A particle in a polyomino of 19 squares

A B · · ·
C D E · ·
F G H I J
K L M N O
P Q R S ·

A to S are unit squares. Bound the lowest eigenvalue λ of the continuum −∇² in the lettered region, with ψ = 0 on its walls. Is the five-point finite-difference eigenvalue a bound here?

Bounds are rounded outwards (lower ones down, upper ones up). Gaps and percentages come from the printed bounds.

Enlarging the region lowers λ, so the enclosing 5×5 box gives λ ≥ π²(1/25 + 1/25) ≥ 0.7895. Rounding it into a disc of the same area 19 also lowers it (Faber–Krahn), so λ ≥ 2.4048²π/19 ≥ 0.9562. Along a wall-to-wall chord of length ℓ, the kinetic energy is at least π²/ℓ² per unit probability. Summed over the axis-parallel chords through a point, 1/ℓ² is 1/25 + 1/25 = 2/25 in F, G, K and L; 1/25 + 1/16 = 41/400 in H, M, P and Q; 1/16 + 1/16 = 1/8 in R; 1/25 + 1/9 = 34/225 in C, D, I and N; 1/16 + 1/9 = 25/144 in E and S; 1/25 + 1/4 = 29/100 in A, B, J and O. So λ ≥ 2π²/25 ≥ 0.7895.

The inscribed 3×4 rectangle CDEFGHKLMPQR gives λ ≤ 25π²/144 ≤ 1.714. A better trial state mixes the normalized ground states of four rectangles, each extended by zero: u₁ on CDEFGHKLMPQR (3×4, level 1.714), u₂ on FGHIKLMNPQRS (4×3, level 1.714), u₃ on ABCDFGKLPQ (2×5, level 2.863) and u₄ on FGHIJKLMNO (5×2, level 2.863). Where they overlap, (∫uᵢuⱼ, ∫∇uᵢ·∇uⱼ) is (0.794, 0.980) for u₁u₂; (0.753, 1.13) for u₁u₃ and u₂u₄; (0.622, 0.630) for u₁u₄; (0.439, 0.445) for u₂u₃; (0.336, 0.266) for u₃u₄. These are rounded to the safe side, and ψ = 10u₁ + 9u₂ + 2u₃ + 2u₄ has ∫ψ² ≥ 432.52 and ∫|∇ψ|² ≤ 638.766, so λ ≤ 1.477.

Hersch's method gives each shared edge its own number p, and adds p∫ψ² over that edge to the energy on one side and −p∫ψ² on the other, which changes nothing in total. Each square then separates into intervals with these Robin coefficients at their ends (∞ at walls), and λ is at least the lowest square's level. The table gives each interval's two coefficients and its ground state, with rounded constants and coordinates measured within the square, and adds up the exact levels, each rounded down.

square | x ends: ground state | y ends: ground state | level ≥
A | (∞, −0.58): sin(1.08x) | (−0.99, ∞): sin(0.173(1−y)) | 1.159 + 0.029 = 1.188
B | (0.58, ∞): sin(1.87(1−x)) | (−1.67, ∞): sinh(1.52(1−y)) | 3.501 − 2.300 = 1.201
C | (∞, −0.62): sin(1.03x) | (−0.42, 0.99): sin(0.360(1−y) + 0.35) | 1.057 + 0.129 = 1.186
D | (0.62, 0.49): cos(1.01x − 0.55) | (−0.53, 1.67): sin(0.429(1−y) + 0.25) | 1.011 + 0.184 = 1.195
E | (−0.49, ∞): sin(1.18(1−x)) | (−1.06, ∞): sinh(0.427(1−y)) | 1.382 − 0.183 = 1.199
F | (∞, −0.74): sin(0.861x) | (0.07, 0.42): cos(0.667y − 0.10) | 0.740 + 0.444 = 1.184
G | (0.74, 0.12): cos(0.854x − 0.71) | (0.01, 0.53): cos(0.678y − 0.015) | 0.728 + 0.459 = 1.187
H | (−0.12, 0.93): cos(0.739x + 0.16) | (−0.1, 1.06): cos(0.800y + 0.12) | 0.545 + 0.639 = 1.184
I | (−0.93, 1.07): sinh(0.905(1−x) + 1.2) | (−0.22, ∞): sin(1.42(1−y)) | −0.819 + 2.007 = 1.188
J | (−1.07, ∞): sinh(0.461(1−x)) | (−0.48, ∞): sin(1.19(1−y)) | −0.213 + 1.407 = 1.194
K | (∞, −0.77): sin(0.812x) | (0.79, −0.07): cos(0.730y − 0.83) | 0.659 + 0.532 = 1.191
L | (0.77, −0.02): cos(0.763x − 0.79) | (0.78, −0.01): cos(0.775y − 0.79) | 0.582 + 0.601 = 1.183
M | (0.02, 0.54): cos(0.692x − 0.029) | (0.75, 0.1): cos(0.844y − 0.73) | 0.478 + 0.712 = 1.190
N | (−0.54, 1.63): sin(0.392(1−x) + 0.24) | (1.05, 0.22): cos(1.02y − 0.80) | 0.153 + 1.031 = 1.184
O | (−1.63, ∞): sinh(1.46(1−x)) | (∞, 0.48): sin(1.83y) | −2.146 + 3.340 = 1.194
P | (∞, −0.79): sin(0.777x) | (∞, −0.79): sin(0.777y) | 0.604 + 0.604 = 1.208
Q | (0.79, −0.05): cos(0.747x − 0.81) | (∞, −0.78): sin(0.795y) | 0.557 + 0.631 = 1.188
R | (0.05, 0.5): cos(0.695x − 0.072) | (∞, −0.75): sin(0.845y) | 0.483 + 0.713 = 1.196
S | (−0.5, ∞): sin(1.17(1−x)) | (∞, −1.05): sinh(0.389y) | 1.358 − 0.152 = 1.206

Hence λ ≥ 1.183, set by L. Subdividing tightens this. Each row below uses the optimal p on its grid for the lower bound, and Rayleigh–Ritz with piecewise biquadratic functions for the upper one. Graded parts grow as 1:3:5:… from both ends.

parts per side | numbers p | functions | lower | upper | gap/upper | time
1 | 28 | 57 | 1.189 | 1.252 | 5.0% | 6 ms
2 equal | 132 | 265 | 1.215 | 1.246 | 2.5% | 10 ms
4 equal | 568 | 1137 | 1.229 | 1.244 | 1.2% | 40 ms
8 equal | 2352 | 4705 | 1.2368 | 1.2428 | 0.48% | 0.2 s
8 graded | 2352 | 4705 | 1.2389 | 1.2423 | 0.27% | 0.2 s
16 graded | 9568 | 19137 | 1.24124 | 1.24218 | 0.076% | 1.1 s

The certificate's 1.183 closes 79% of the gap between Faber–Krahn's 0.9562 and the upper bound 1.24218.

On a box, the five-point Laplacian always underestimates λ. On this region it gives, in floating point:

spacing | inner points | eigenvalue | verdict
1/2 | 57 | 1.26354 | too high
1/3 | 142 | 1.25754 | too high
1/4 | 265 | 1.25371 | too high
1/6 | 625 | 1.24955 | too high
1/8 | 1137 | 1.24745 | too high
1/12 | 2617 | 1.24540 | too high
1/16 | 4705 | 1.24443 | too high
1/24 | 10705 | 1.24352 | too high

So it is not a lower bound here.